Certifying the spin gap of a C₁₀H₁₀ dication with one pentagon in the Pariser–Parr–Pople model

The neutral parent is C₁₀H₁₀, with the SMILES [CH2]C(=C)C=C1C=CC([CH2])=C1. Its 10 carbons, numbered in that order, have one π orbital each, and the 10 bonds are 1–2–3, 4–5–6–7–8–9, 2–4, 5–10 and 8–10. The Hamiltonian is H = −t Σ hᵢⱼ + U Σ nᵢ↑nᵢ↓ + Σ Vᵢⱼ(nᵢ − 1)(nⱼ − 1), where hᵢⱼ = Σσ (c†ᵢσ cⱼσ + h.c.) hops along a bond. Here t = 2.4 eV and U = 11.13 eV. The geometry is idealized as flat, with bonds of 1.4 Å, regular rings, radial bonds from the rings and 120° angles in the chains; 1–2–4–5 and 2–4–5–10 are trans. The last sum has each pair of atoms once. At r Å apart, Vᵢⱼ is the Mataga–Nishimoto form U/(1 + Ur/14.4) rounded to 0.01 eV, which at the shortest distances gives 5.35 eV at 1.40 Å, 4.05 eV at 2.265 Å and 3.87 eV at 2.425 Å.

For eight π electrons in this finite lattice model, E(S) is the lowest energy with total spin S. Which spin lies lowest, and by how much?

Bounds are rounded outwards (lower ones down, upper ones up). Gaps and ratios come from the rounded numbers.

The Hückel levels are −5.399, −4.234, −2.668, −1.665, 0 (twice), 0.951, 3.645, 4.423 and 4.948 eV, so eight free electrons close a shell below a gap of 1.665 eV. The table has the first four of the five possible spins.

S | multiplets | free electrons | E(S) ≤ (Lanczos vector)
0 | 13,860 | −27.93 | −17.791
1 | 20,790 | −26.27 | −17.138
2 | 8,250 | −23.60 | −15.311
3 | 1,155 | −18.41 | −12.401

The trial states suggest Δ = E(1) − E(0) ≈ 0.653 eV, but a positive lower bound on Δ needs a lower bound on E(1) above −17.791 eV. We minimize ⟨H⟩ over moments for which ⟨A†B⟩ is a positive semidefinite matrix, and verify the dual solution in interval arithmetic. The sector enters as ⟨A†Z⟩ = 0 for Z = Σnᵢ − 8 and the total Sᶻ − S and S⁺, which annihilate a multiplet's top state. Rung 0 draws A and B from 1, cᵢσ, nᵢ, nᵢ↑nᵢ↓, cᵢ↑cᵢ↓ and the spins Sᵢ, and each later rung adds a family, all together with adjoints, spin-rotated images and i ↔ j.

rung | added | moments | seconds | E(0) ≥ | E(1) ≥ | Δ ≥ | Δ ≤
0 | – | 335 and 615 | 0.7 | −25.817 | −24.541 | −6.750 | 8.679
1 | nᵢ↓cᵢ↑ on the 10 atoms | 470 and 885 | 1.1 | −20.812 | −20.130 | −2.339 | 3.674
2 | c†ᵢσ cⱼσ′ and cᵢσ cⱼσ′ on the 10 bonds | 1021 and 2365 | 12 | −19.549 | −18.802 | −1.011 | 2.411
3 | Sᶻᵢcⱼ↑ + S⁻ᵢcⱼ↓ on the 10 bonds | 1469 and 3261 | 22 | −18.893 | −18.298 | −0.507 | 1.755

No rung proves Δ > 0: the last leaves 1.160 eV between the bounds on E(1), which is 1.8 times the expected gap. The differences of each rung's two lower bounds, 0.682, 0.747 and 0.595 eV from rung 1 on, are only estimates. At rung 1, a rotation-invariant mixture with only ⟨S²⟩ ≥ 2 has 470 moments and gives E(1) ≥ −20.812 eV, a loss of 0.682 eV. Keeping Sᶻ = 1 but dropping the condition on S⁺ gives −20.130 eV, with no loss at these digits.

Some uncertified moments at rung 3, beside the trial states', are:

moment | S = 0, optimum | S = 0, trial | S = 1, optimum | S = 1, trial
⟨Sᶻ₁⟩ | 0.000 | 0.000 | 0.080 | −0.043
⟨Sᶻ₂⟩ | 0.000 | 0.000 | −0.001 | −0.018
⟨Sᶻ₃⟩ | 0.000 | 0.000 | 0.239 | 0.218
⟨Sᶻ₄⟩ | 0.000 | 0.000 | 0.102 | 0.225
⟨Sᶻ₅⟩ | 0.000 | 0.000 | 0.021 | −0.048
⟨Sᶻ₆⟩ | 0.000 | 0.000 | 0.131 | 0.175
⟨Sᶻ₇⟩ | 0.000 | 0.000 | 0.135 | 0.150
⟨Sᶻ₈⟩ | 0.000 | 0.000 | 0.013 | −0.011
⟨h₁₂⟩ | 1.198 | 1.220 | 1.160 | 1.227
⟨h₂₃⟩ | 1.152 | 1.249 | 1.038 | 1.066
⟨h₂₄⟩ | 0.833 | 0.704 | 0.924 | 0.861
⟨h₄₅⟩ | 1.193 | 1.322 | 1.063 | 0.966
⟨h₅₆⟩ | 0.883 | 0.799 | 0.976 | 1.087
⟨h₅,₁₀⟩ | 0.936 | 0.802 | 0.923 | 0.944
⟨h₆₇⟩ | 1.293 | 1.491 | 1.063 | 0.931
⟨h₇₈⟩ | 0.838 | 0.686 | 0.936 | 1.001
electrons per orbital at −2.668 | 1.814 | 1.808 | 1.738 | 1.851
electrons per orbital at −1.665 | 1.530 | 1.748 | 1.150 | 1.004
electrons per orbital at 0.000 | 0.289 | 0.154 | 0.544 | 0.519
electrons per orbital at 0.951 | 0.129 | 0.163 | 0.098 | 0.165

For the plain Hubbard model on the same graph, in units of t, the first rungs give these lower bounds on Δ.

model | E(0) ≤ | E(1) ≤ | difference | rung 1 | rung 2
Hubbard, U = 1t | −10.055 | −9.617 | 0.438 | 0.272 | 0.287
Hubbard, U = 2t | −8.833 | −8.582 | 0.251 | −0.211 | −0.139
Hubbard, U = 4t | −7.257 | −7.190 | 0.067 | −0.978 | −0.707